Frustrating spins 1/2 and 3/2 on a pair of butterflies linked at the wing tips

Sites 1, 2, 7, 8 have spin s = 1/2; sites 3, 4, 5, 6 have spin s = 3/2. H = Σ J Sᵢ·Sⱼ over 12 bonds:
J = 3 on 1–3, 1–4, 5–7, 5–8, 6–7, 6–8
J = 1 on 1–2, 3–7, 4–8
J = x on 2–3, 2–4, 5–6
As x rises from 0, bound the first point x* at which the ground state's total spin changes.

Bounds are rounded outwards (lower ones down, upper ones up), and the intercepts and slopes of the states' lines are rounded up. Percentages come from the printed bounds.

Write H = A + xB. For x ≤ 0, Lieb–Mattis applies to the sublattices {1,7,8} and {2…6}, of spins 3×1/2 = 3/2 and 1/2 + 4×3/2 = 13/2, so S = 5. Let E be the lowest energy with S = 5, and F that of the other 8 sectors. Certified diagonalization (<0.1 s) gives, at x = 0:
S | multiplets | energy ≥ | slope ⟨B⟩ ≤
1 | 120 | −17.037 | 3.142
2 | 152 | −17.518 | 2.457
3 | 140 | −18.169 | 1.787
4 | 100 | −18.946 | 1.083
5 | 56 | −19.345 | 3.716
6 | 24 | −9.087 | 3.713
7 | 7 | 2.013 | 3.746
8 | 1 | 15.249 | 3.751
The one sector left out has energy ≥ −16.451.

Split B into solvable pieces, with S(…) summing spins:
  S₂·S(3,4) ≥ −(1/2)×(3 + 1) = −2
  S₅·S₆ ≥ −(3/2)×(3/2 + 1) = −3.75
So B ≥ −2 − 3.75 = −5.75. By Weyl, F ≥ −18.946 − 5.75x while E's state at x = 0 gives E ≤ −19.344 + 3.716x, so x* ≥ 0.398/9.466 ≥ 0.0420.

E and F are concave, so they lie above their chords and below their states' lines ⟨A⟩ + x⟨B⟩. The spin holds while one of E's lines is under F's chords, and has changed once one of F's lines is under E's chords. A coarse scan first finds the spin changed at x = 0.5, so start there.
x = 0.5: E ≥ −17.491 with line −19.34 + 3.701x, and F ≥ −18.724 (S = 4) with line −18.868 + 0.29x.
  −19.344 + 3.716x minus F's chord is −0.398 at 0 and 1.238 at 0.5, so x* ≥ 0.5×0.398/1.636 ≥ 0.121.
  −18.868 + 0.29x minus E's chord is 0.477 at 0 and −1.232 at 0.5, so x* ≤ 0.5×0.477/1.709 ≤ 0.140.
x = 0.13: E ≥ −18.8616 with line −19.344 + 3.7121x, and F ≥ −18.8526 (S = 4) with line −18.917 + 0.4961x.
  [0, 0.13] is safe: at worst, at 0.13, −18.861 < −18.853.
  −19.344 + 3.7121x minus F's chord is −0.008827 at 0.13 and 1.23605 at 0.5, so x* ≥ 0.13 + 0.37×0.008827/1.244877 ≥ 0.1326.
  −18.917 + 0.4961x minus E's chord is 0.009093 at 0.13 and −1.17795 at 0.5, so x* ≤ 0.13 + 0.37×0.009093/1.187043 ≤ 0.1329.

So 0.1326 ≤ x* ≤ 0.1329. The width is 0.23% of the lower end, and Weyl's bound reached 32% of that end. To first order in x, S = 4 would cross at (−18.946 + 19.345)/(3.716 − 1.083) ≈ 0.152. Classical spins start to cant near 0.158. Further diagonalization finds a ground state with S = 4 at x = 0.134, 0.5 and 1; S = 3 at x = 1.5; S = 2 at x = 2 and 3; S = 1 at x = 5 and 10.